The 2pπ level of LiH³⁺ at R = 0.8 bohr

An electron in ℝ³ has H = −½Δ − 3/r_A − 1/r_B in atomic units, with A and B fixed 0.8 apart. In ξ = (r_A+r_B)/0.8 and η = (r_B−r_A)/0.8, 2pπ has axial angular momentum m = 1, no node in ξ and no node in η. We enclose the 2pπ eigenvalue E.

Bounds are rounded outwards (lower ones down, upper ones up). Gaps and percentages come from the printed numbers, unless stated otherwise.

At R = 0 the level is the 2p state of charge 4, at −2. At large R, 2pπ becomes A's n = 2 parabolic state with n₁ = 0, n₂ = 0, at −9/8.

With E = −(25/8)p², 2r_Ar_B(H−E) splits into
X = −∂(ξ²−1)∂ + 1/(ξ²−1) + p²(ξ²−1) − 3.2ξ on ξ > 1 and Y = −∂(1−η²)∂ + 1/(1−η²) + p²(1−η²) − 1.6η on |η| < 1.
Let α be X's lowest eigenvalue, and β Y's lowest. Both grow with p, and they cancel at the p of 2pπ. So any p and λ with α ≥ λ ≥ −β prove E ≥ −(25/8)p², and the reverse inequalities prove the reverse.

For a lower bound take p = 0.77 and λ = −2.33, and put ν = 3.2/2p = 160/77 and x = 1.54(ξ−1). Expand in Laguerre functions, f = √x e^(−x/2) Σ cₖLₖ⁽¹⁾(x), whose squared norms go as the binomials C(k+1,1). X is the diagonal 3.08(k+1) − ν(ν−1) − 3.2, plus D†D with D = x d/dx + x/2 − 83/77, minus 0.77/(x+3.08). D†D is a sum of squares that link neighbouring k. The last term is −1/4 plus more squares, since f²x/(x+3.08) is the minimum of (f−d)² + xd²/3.08 over a second series d with coefficients dₖ. Dropping the squares that reach k ≥ 2 can only lower X + 2.33. It leaves a diagonal tail ≥ 5.88 and this form, exact in the proof and rounded here:
−0.2798c₀² + 5.600c₁² + (0.5779c₀ + 2c₁)² + 0.25(c₀ − d₀)² + 0.5(c₁ − d₁)² + 0.1623(d₀ − d₁)².
Gaussian elimination, here and below on the exact form, gives the pivots 0.412 (d₀), 0.153 (c₀), 0.535 (d₁), 1.23 (c₁). Each negative one counts an eigenvalue under λ, and with no negative pivot, α ≥ −2.33.

On series Σ (2l+1)uₗPₗ⁽¹⁾(η) of associated Legendre functions, Y − 2.33 has the form Σ C(l+1,2)[(2l+1)(l²+l−3.93)uₗ² + 1.6(l+2)(uₗ−uₗ₊₁)² + 0.5929(l+2)(l+3)(uₗ−uₗ₊₂)²/(2l+3)]. Dropping the squares that reach l ≥ 5 leaves a tail ≥ 26.07 and this symmetric 4×4 band matrix:
l | diagonal | to l+1 | to l+2 | pivot
1 | 0.4330 | −4.8 | −1.423 | 0.433
2 | 60.13 | −19.2 | −5.082 | 6.92
3 | 407.6 | −48 | – | 226
4 | 1499 | – | – | 1472
With no negative pivot, β ≥ 2.33 and E ≥ −(25/8)(0.77)² ≥ −1.853.

For an upper bound keep every square, but set the coefficients with k ≥ 2 or l ≥ 5 to zero, which can only raise α and β. At p = 0.765, λ = −2.35 and ν = 320/153, X + 2.35 gives
−0.3229c₀² + 5.474c₁² + (0.5915c₀ + 2c₁)² + 2(−0.4085c₁)² + 0.25(c₀ − d₀)² + 0.5(c₁ − d₁)² + 0.1634(d₀ − d₁)² + 0.4902d₁²,
which is about −0.068 at (d₀, c₀, d₁, c₁) = (4, 7, 0, −1), so α < −2.35. Y − 2.35 gives Σ C(l+1,2)[(2l+1)(l²+l−3.95)uₗ² + 1.6(l+2)(uₗ−uₗ₊₁)² + 0.585225(l+2)(l+3)(uₗ−uₗ₊₂)²/(2l+3)], which is about −0.78 at (u₁, u₂, u₃, u₄) = (10, 1, 0, 0). So β < 2.35 and E < −1.828.

Keeping N Laguerre and L Legendre terms, and tuning p, gives these bounds on E. The spreads are the distances between the two bounds on α, and on β, at the true p.
N | L | α spread | β spread | lower | upper | gap/(−E) | time
0 | 0 | – | – | −3.14 | none | – | 6 ms
2 | 2 | 0.006 | 0.5 | −2.10 | −1.83 | 15% | 7 ms
2 | 4 | 0.006 | 0.0002 | −1.8424 | −1.8400 | 0.13% | 7 ms
3 | 4 | 0.0004 | 0.0002 | −1.84106 | −1.84082 | 0.013% | 9 ms
4 | 6 | 4×10⁻⁵ | 1×10⁻⁸ | −1.840894 | −1.840875 | 0.0010% | 8 ms
5 | 6 | 7×10⁻⁶ | 1×10⁻⁸ | −1.8408846 | −1.8408817 | 0.00016% | 9 ms
6 | 6 | 1×10⁻⁶ | 1×10⁻⁸ | −1.84088323 | −1.84088267 | 3.0×10⁻⁵% | 10 ms
8 | 6 | 8×10⁻⁸ | 1×10⁻⁸ | −1.840882926 | −1.840882889 | 2.0×10⁻⁶% | 10 ms
The first row, with no squares, solves 4p + 1.6/p − 2.56/p² = 3.05. With long cuts but one whole group of squares omitted, the bound is −2.57 without 1.6(1−η) (40% too low), −2.07 without p²(1−η²) (12% too low), −1.919 without D†D (4.2% too low) and −1.882 without the differences of the dₖ (2.2% too low).

Uncertified, the eigenfunctions of X and Y for 2pπ have ⟨ξ⟩ = 2.615, ⟨ξ²⟩ = 8.011, ⟨η⟩ = 0.164 and ⟨η²⟩ = 0.219. So ⟨1/r_A⟩ = (5/2)(2.615 + 0.164)/(8.011 − 0.219) = 0.892, ⟨1/r_B⟩ = (5/2)(2.615 − 0.164)/(8.011 − 0.219) = 0.786. Their unrounded values give ⟨−½Δ⟩ = 1.62 and, by the virial theorem, dE/dR = 0.28.

Changing the number of ξ nodes from 0, cuts that reach a gap of 0.01% before rounding give:
level | ξ, η nodes | p | N | L | E
2pπ | 0, 0 | 0.77 | 4 | 4 | [−1.8410, −1.8408]
3pπ | 1, 0 | 0.52 | 5 | 4 | [−0.84182, −0.84176]
4pπ | 2, 0 | 0.39 | 8 | 4 | [−0.48010, −0.48009]
5pπ | 3, 0 | 0.31 | 17 | 4 | [−0.30979, −0.30978]
6pπ | 4, 0 | 0.26 | 30 | 4 | [−0.21631, −0.21630]
Written as −16/(2(n−δ)²), their midpoints have the quantum defects δ ≈ −0.085, −0.083, −0.082, −0.082 and −0.082.